A one-dimensional cluster A₃B₂ with contact forces

The real line holds three bosons A of mass 1 and two bosons B of mass 1. H = Σpᵢ²/2mᵢ + Σgᵢⱼδ(xᵢ − xⱼ) over ten pairs (ħ = 1), where g(AA) = −1, g(AB) = −2 and g(BB) = 1. Is A₃B₂ stable, and where is the bottom E of its spectrum?

Decimal bounds, including those on the margin of stability, are rounded outwards (lower ones down, upper ones up). Percentages come from the printed bounds.

A pair of reduced mass μ has the cusp exp(−κ|x|), with κ = −μg: κ(AA) = 1 × 1/2 = 1/2, κ(AB) = 2 × 1/2 = 1 and κ(BB) = −1 × 1/2 = −1/2. So A₂ is bound at −½ × 1/2 × 1 = −1/4 and AB is bound at −½ × 1 × 2 = −1.

Hall–Post: the internal kinetic energy is the sum of the pairs' relative ones with weights (mᵢ + mⱼ)/5, and each weight divides that pair's energy. Dropping the BB repulsion leaves E ≥ −3 × (1/4)/(2/5) − 6 × 1/(2/5) = −135/8 = −16.8750.

Barta: E is at least the least Hψ/ψ of any positive ψ. The product ψ of the ten cusps cancels every δ, and decays in each gap at the rate a = Σκ of the pairs spanning it. With vᵢ = −∂ᵢ ln ψ/mᵢ, the six orderings up to reflection have
ordering | a | v | Hψ/ψ = −Σ½mv² | probability
AAABB | 3, 5, 6, 5/2 | −3, −2, −1, 7/2, 5/2 | −9/2 − 2 − 1/2 − 49/8 − 25/8 = −65/4 | 49/445
AABAB | 3, 5, 7/2, 5/2 | −3, −2, 3/2, 1, 5/2 | −9/2 − 2 − 9/8 − 1/2 − 25/8 = −45/4 | 84/445
AABBA | 3, 5, 7/2, 3 | −3, −2, 3/2, 1/2, 3 | −9/2 − 2 − 9/8 − 1/8 − 9/2 = −49/4 | 14/89
ABAAB | 3, 7/2, 7/2, 5/2 | −3, −1/2, 0, 1, 5/2 | −9/2 − 1/8 − 1/2 − 25/8 = −33/4 | 24/89
ABABA | 3, 7/2, 7/2, 3 | −3, −1/2, 0, 1/2, 3 | −9/2 − 1/8 − 1/8 − 9/2 = −37/4 | 10/89
BAAAB | 5/2, 7/2, 7/2, 5/2 | −5/2, −1, 0, 1, 5/2 | −25/8 − 1/2 − 1/2 − 25/8 = −29/4 | 72/445
The least value, in AAABB, proves E ≥ −65/4 = −16.2500. The probabilities go as 1/Πa, halved for ABABA and BAAAB with no separate mirror image, and averaging gives E ≤ −18293/1780 ≤ −10.2769.

The v need not be a gradient. Squaring ∂ᵢ + mᵢvᵢ proves E ≥ −max Σ½mv² whenever the separation speeds of two neighbours, before and after their exchange, add up to at least −2g: 2 for AA, 4 for AB and −2 for BB. The optimum rounds to this, with v reversed and negated in mirror images.
ordering | v | Σ½mv²
AAABB | −2.58, −1.58, −0.58, 2.87, 1.87 | 10.6115
AABAB | −2.87, −1.87, 0.75, 1.3, 2.69 | 10.6112
AABBA | −2.78, −1.78, 1.31, 0.31, 2.92 | 10.6177
ABAAB | −3.1, −1.2, 0.18, 1.18, 2.96 | 10.6182
ABABA | −3.13, −0.91, 0, 0.91, 3.13 | 10.625
BAAAB | −3.1, −1, 0, 1, 3.1 | 10.61
In ABAAB, for instance, AB has 1.9 + 2.1 = 4 with BAAAB, BA has 1.38 + 2.62 = 4 with AABAB, AA has 2 × 1 = 2 and AB has 1.78 + 2.22 = 4 with ABABA. Hence E ≥ −10.625.

For an upper bound, let the rate in a gap depend freely on the two groups that it separates: a = 3 for A–A₂B₂, 2.7 for B–A₃B, 4.8 for A₂–AB₂, 3.8 for AB–A₂B and 5.5 for B₂–A₃.
ordering | probability, rounded to sum to 1 | v | Σ½mv² | contacts Σga
AAABB | 0.1348 | −3, −1.8, −0.7, 2.8, 2.7 | 13.93 | −3 − 4.8 − 11 + 2.7 = −16.1
AABAB | 0.1952 | −3, −1.8, 1, 1.1, 2.7 | 10.87 | −3 − 9.6 − 7.6 − 5.4 = −25.6
AABBA | 0.1756 | −3, −1.8, 1, 0.8, 3 | 11.44 | −3 − 9.6 + 3.8 − 6 = −14.8
ABAAB | 0.2465 | −3, −0.8, 0, 1.1, 2.7 | 9.070 | −6 − 7.6 − 3.8 − 5.4 = −22.8
ABABA | 0.1109 | −3, −0.8, 0, 0.8, 3 | 9.640 | −6 − 7.6 − 7.6 − 6 = −27.2
BAAAB | 0.1370 | −2.7, −1.1, 0, 1.1, 2.7 | 8.500 | −5.4 − 3.8 − 3.8 − 5.4 = −18.4
The unrounded entries give E ≤ −10.4454, and sums of 3, 8 and 24 such functions, with identical particles told apart and then symmetrized, give −10.4659, −10.5125 and −10.5198 (4.0 s).

Against E ≤ −10.5198, relative gaps are 60% for Hall–Post, 54% for Barta and 0.91% for the unrounded v, whose bound is −10.6154 (10 ms). Dropping the BB repulsion lowers that to −11.687. Uncertified, the optimum's multipliers (and the trial state) give probability 0.223 (0.239) to ABAAB, 0.203 (0.205) to AABAB and 0.187 (0.175) to AABBA, the trial state's three likeliest orderings, while ⟨δ⟩ is 1.36 (1.36) for AA, 1.51 (1.49) for AB and 0.92 (1.00) for BB.

The same bound on the fragments gives thresholds of at least −5.8600 for B + A₃B, at least −5.2593 for A + A₂B₂, at least −3.8728 for AB + A₂B, at least −2.0519 for A₂ + AB₂ and −1 for B₂ + A₃. So A₃B₂ is stable, by at least 4.6598, or about 44% of |E|.